Temple's inequality for the quantum Fredrickson–Andersen model on an open chain of three sites

The bonds ⟨ij⟩ are 1–2, 2–3. Each site is 0 or 1 (excited, at energy δ), and at least one is excited. A site flips with amplitude −g times its number of excited neighbours. Enclose the lowest eigenvalue E₀ for
  (a) g = 3; δ = −4
  (b) g = 2 on site 2 and 3 elsewhere; δ = 8
  (c) g = 2 on site 2 and 1 elsewhere; δ = 4

Bounds on energies and overlaps are rounded outwards (lower ones down, upper ones up). Percentages come from the rounded numbers as printed.

(a) No off-diagonal element is positive, so by Perron–Frobenius some ground state is nonnegative and has every symmetry. Up to the site permutation (1 3), the amplitudes (with their weights) are ψ₁ on 100 (2), ψ₂ on 010 (1), ψ₃ on 110 (2), ψ₄ on 101 (1), ψ₅ on 111 (1). The weight w counts the configurations that share an amplitude. H is symmetric for the squared norm Σ wψ², and ⟨H⟩ = Σ wψ(Hψ)/Σ wψ². On the amplitudes, H acts as
  (Hψ)₁ = −4ψ₁ − 3ψ₃
  (Hψ)₂ = −4ψ₂ − 6ψ₃
  (Hψ)₃ = −3ψ₁ − 3ψ₂ − 8ψ₃ − 3ψ₅
  (Hψ)₄ = −8ψ₄ − 6ψ₅
  (Hψ)₅ = −6ψ₃ − 6ψ₄ − 12ψ₅

Delete row and column 5. What is left maps (2, 4, 5, 1) to (−23, −46, −58, −8), so none of its levels is below the smallest entry-by-entry ratio of the second vector to the first (Barta). By interlacing, the second level of these equations is at least β = −58/5. Then ⟨(H − E₀)(H − β)⟩ ≥ 0 gives E₀ ≥ ⟨H⟩ − σ²/(β − ⟨H⟩), for a state of variance σ² with ⟨H⟩ < β (Temple), while E₀ ≤ ⟨H⟩.

ψ = (0, 0, 1, 2, 3) has Hψ = (−3, −6, −17, −34, −54), and
  ⟨ψ|ψ⟩ = 2 + 4 + 9 = 15
  ⟨ψ|Hψ⟩ = −34 − 68 − 162 = −264
  ⟨Hψ|Hψ⟩ = 18 + 36 + 578 + 1156 + 2916 = 4704
So ⟨H⟩ = −264/15 = −88/5 = −17.6 and σ² = 4704/15 − (264/15)² = 3.84. In terms of the three sums, Temple's bound is (β⟨ψ|Hψ⟩ − ⟨Hψ|Hψ⟩)/(β⟨ψ|ψ⟩ − ⟨ψ|Hψ⟩), so E₀ ≥ [−(58/5)·(−264) − 4704]/[−(58/5)·15 + 264] = −18.24.

ψ = (1, 2, 5, 8, 13) has Hψ = (−19, −38, −88, −142, −234), and
  ⟨ψ|ψ⟩ = 2 + 4 + 50 + 64 + 169 = 289
  ⟨ψ|Hψ⟩ = −38 − 76 − 880 − 1136 − 3042 = −5172
  ⟨Hψ|Hψ⟩ = 722 + 1444 + 15488 + 20164 + 54756 = 92574
So ⟨H⟩ = −5172/289 ≤ −17.8961 and σ² = 92574/289 − (5172/289)² ≈ 0.0515. Then E₀ ≥ [−(58/5)·(−5172) − 92574]/[−(58/5)·289 + 5172] ≥ −17.9044. This state's squared overlap with the ground state is at least (β − ⟨H⟩)/(β − E₀) (Eckart), and so by the lower bound at least 0.998.

Hence −17.9044 ≤ E₀ ≤ −17.8961, a gap of 0.14% of the trial energy's depth below the best unsymmetrized configuration (at −12). Numerically (uncertified) E₀ ≈ −17.89903, so the lower bound has 65% of the slack.

(b) Now
  (Hψ)₁ = 8ψ₁ − 2ψ₃
  (Hψ)₂ = 8ψ₂ − 6ψ₃
  (Hψ)₃ = −2ψ₁ − 3ψ₂ + 16ψ₃ − 3ψ₅
  (Hψ)₄ = 16ψ₄ − 4ψ₅
  (Hψ)₅ = −6ψ₃ − 4ψ₄ + 24ψ₅

Delete row and column 3. What is left maps (1, 1, 1, 1) to (8, 8, 12, 20), so β = 8.

ψ = (1, 3, 1, 0, 0) has Hψ = (6, 18, 5, 0, −6), and
  ⟨ψ|ψ⟩ = 2 + 9 + 2 = 13
  ⟨ψ|Hψ⟩ = 12 + 54 + 10 = 76
  ⟨Hψ|Hψ⟩ = 72 + 324 + 50 + 36 = 482
So ⟨H⟩ = 76/13 ≤ 5.8462 and σ² = 482/13 − (76/13)² ≈ 2.8994. Then E₀ ≥ [8·76 − 482]/[8·13 − 76] = 9/2 = 4.5.

ψ = (5, 15, 6, 1, 2) has Hψ = (28, 84, 35, 8, 8), and
  ⟨ψ|ψ⟩ = 50 + 225 + 72 + 1 + 4 = 352
  ⟨ψ|Hψ⟩ = 280 + 1260 + 420 + 8 + 16 = 1984
  ⟨Hψ|Hψ⟩ = 1568 + 7056 + 2450 + 64 + 64 = 11202
So ⟨H⟩ = 1984/352 = 62/11 ≤ 5.6364 and σ² = 11202/352 − (1984/352)² ≈ 0.0553. Then E₀ ≥ [8·1984 − 11202]/[8·352 − 1984] = 2335/416 ≥ 5.6129. This state's squared overlap with the ground state is at least 0.990.

Hence 5.6129 ≤ E₀ ≤ 5.6364, a gap of 0.99% of the trial energy's depth below the best unsymmetrized configuration (at 8). Numerically E₀ ≈ 5.6335, so the lower bound has 88% of the slack.

(c) Now
  (Hψ)₁ = 4ψ₁ − 2ψ₃
  (Hψ)₂ = 4ψ₂ − 2ψ₃
  (Hψ)₃ = −2ψ₁ − ψ₂ + 8ψ₃ − ψ₅
  (Hψ)₄ = 8ψ₄ − 4ψ₅
  (Hψ)₅ = −2ψ₃ − 4ψ₄ + 12ψ₅

Delete row and column 3. What is left maps (1, 1, 3, 2) to (4, 4, 16, 12), so β = 4.

ψ = (4, 3, 2, 1, 1) has Hψ = (12, 8, 4, 4, 4), and
  ⟨ψ|ψ⟩ = 32 + 9 + 8 + 1 + 1 = 51
  ⟨ψ|Hψ⟩ = 96 + 24 + 16 + 4 + 4 = 144
  ⟨Hψ|Hψ⟩ = 288 + 64 + 32 + 16 + 16 = 416
So ⟨H⟩ = 144/51 = 48/17 ≤ 2.8236 and σ² = 416/51 − (144/51)² ≈ 0.1845. Then E₀ ≥ [4·144 − 416]/[4·51 − 144] = 8/3 ≥ 2.6666.

ψ = (15, 15, 9, 2, 3) has Hψ = (42, 42, 24, 4, 10), and
  ⟨ψ|ψ⟩ = 450 + 225 + 162 + 4 + 9 = 850
  ⟨ψ|Hψ⟩ = 1260 + 630 + 432 + 8 + 30 = 2360
  ⟨Hψ|Hψ⟩ = 3528 + 1764 + 1152 + 16 + 100 = 6560
So ⟨H⟩ = 2360/850 = 236/85 ≤ 2.7765 and σ² = 6560/850 − (2360/850)² ≈ 0.0089. Then E₀ ≥ [4·2360 − 6560]/[4·850 − 2360] = 36/13 ≥ 2.7692. This state's squared overlap with the ground state is at least 0.994.

Hence 2.7692 ≤ E₀ ≤ 2.7765, a gap of 0.60% of the trial energy's depth below the best unsymmetrized configuration (at 4). Numerically E₀ ≈ 2.77549, so the lower bound has 86% of the slack.